A particle in a wavy disc with the harmonics 1, 2 and 6

A hard wall follows (ρ cos t, ρ sin t), with ρ = 1 + 0.4 cos t − 0.1 cos 2t + 0.02 cos 6t. Bound the lowest eigenvalue λ of the continuum −∇² inside.

Bounds, including those on the sums u and v, are rounded outwards (lower ones down, upper ones up). Percentages come from the printed bounds.

The area is 1.0852π, so Faber–Krahn gives λ ≥ 5.329. In polar coordinates, these two sums solve −∇²ψ = k²ψ exactly, for k = 2.3 and 2.37:

u = J₀(2.3r) + 1.1 J₁(2.3r) cos θ − 0.36 J₂(2.3r) cos 2θ + 0.54 J₃(2.3r) cos 3θ − 1.4 J₄(2.3r) cos 4θ + 2.8 J₅(2.3r) cos 5θ − 0.62 J₆(2.3r) cos 6θ
v = J₀(2.37r) + 1.2 J₁(2.37r) cos θ − 0.33 J₂(2.37r) cos 2θ + 0.47 J₃(2.37r) cos 3θ − 1.1 J₄(2.37r) cos 4θ + 2.1 J₅(2.37r) cos 5θ

Along the part of the wall that symmetry doesn't repeat, with each term rounded to four decimals and left out if that gives zero:

t | r | u on the wall | v on the wall
0° | 1.320 | −0.2720 + 0.3581 − 0.1751 + 0.1703 − 0.1916 + 0.1267 − 0.0075 = 0.0089 | −0.3005 + 0.3478 − 0.1603 + 0.1557 − 0.1645 + 0.1076 = −0.0142
15° | 1.300 | −0.2565 + 0.3644 − 0.1515 + 0.1173 − 0.0914 + 0.0307 = 0.0130 | −0.2861 + 0.3576 − 0.1390 + 0.1074 − 0.0786 + 0.0261 = −0.0126
30° | 1.276 | −0.2375 + 0.3455 − 0.0872 + 0.0865 − 0.0952 + 0.0063 = 0.0184 | −0.2684 + 0.3426 − 0.0803 + 0.0745 − 0.0810 = −0.0126
45° | 1.283 | −0.2428 + 0.2779 − 0.1146 + 0.1757 − 0.0794 = 0.0168 | −0.2734 + 0.2748 − 0.1051 + 0.1512 − 0.0676 = −0.0201
60° | 1.270 | −0.2321 + 0.2024 + 0.0871 − 0.1592 + 0.0852 + 0.0538 − 0.0061 = 0.0311 | −0.2634 + 0.2012 + 0.0802 − 0.1461 + 0.0733 + 0.0458 = −0.0090
75° | 1.190 | −0.1587 + 0.1224 + 0.1474 − 0.0997 − 0.0695 + 0.0786 = 0.0205 | −0.1934 + 0.1251 + 0.1369 − 0.0919 − 0.0600 + 0.0671 = −0.0162
90° | 1.080 | −0.0404 + 0.1598 − 0.1011 + 0.0025 = 0.0208 | −0.0776 + 0.1498 − 0.0878 = −0.0156
105° | 0.983 | 0.0767 − 0.1556 + 0.1268 + 0.0661 − 0.0367 − 0.0335 = 0.0438 | 0.0395 − 0.1660 + 0.1198 + 0.0616 − 0.0320 − 0.0288 = −0.0059
120° | 0.870 | 0.2233 − 0.3172 + 0.0636 + 0.0697 + 0.0238 − 0.0099 − 0.0007 = 0.0526 | 0.1883 − 0.3432 + 0.0605 + 0.0653 + 0.0208 − 0.0085 = −0.0168
135° | 0.717 | 0.4271 − 0.4467 + 0.0300 + 0.0235 + 0.0056 = 0.0395 | 0.3982 − 0.4902 + 0.0283 + 0.0207 + 0.0049 = −0.0381
150° | 0.584 | 0.5978 − 0.5058 − 0.0348 + 0.0054 + 0.0026 + 0.0001 = 0.0653 | 0.5760 − 0.5600 − 0.0335 + 0.0048 + 0.0022 = −0.0105
165° | 0.527 | 0.6651 − 0.5327 − 0.0506 − 0.0129 − 0.0037 − 0.0005 = 0.0647 | 0.6464 − 0.5916 − 0.0488 − 0.0122 − 0.0032 − 0.0004 = −0.0098
180° | 0.520 | 0.6731 − 0.5470 − 0.0570 − 0.0176 − 0.0069 − 0.0017 = 0.0429 | 0.6549 − 0.6077 − 0.0551 − 0.0167 − 0.0061 − 0.0015 = −0.0322

A fine grid with a bound on the second derivative proves u ≥ 0.0086 and v ≤ −0.0021 on the whole wall. As v(0) = 1, a nodal domain of v lies inside, so λ ≤ 2.37² = 5.6169. If u were negative somewhere inside, that nodal domain would have the level 2.3², and so by Faber–Krahn an area of at least 1.093π. The area 1.0852π is too small. So u is positive, and by Barta λ ≥ 2.3² = 5.29, which falls short of the first bound. Linear programs for the coefficients, which must leave a margin for the gaps in the grid, give:

highest order | lower | upper | gap/upper | time
0 | 3.31 | none found | – | 0.2 s
1 | 4.81 | 6.09 | 21% | 0.4 s
2 | 5.08 | 5.80 | 12% | 0.4 s
4 | 5.18 | 5.78 | 10% | 0.5 s
7 | 5.475 | 5.540 | 1.2% | 0.8 s
11 | 5.480 | 5.531 | 0.92% | 1.1 s
17 | 5.482 | 5.529 | 0.85% | 1.6 s

The best lower bound, 5.482, beats Faber–Krahn by 2.9%.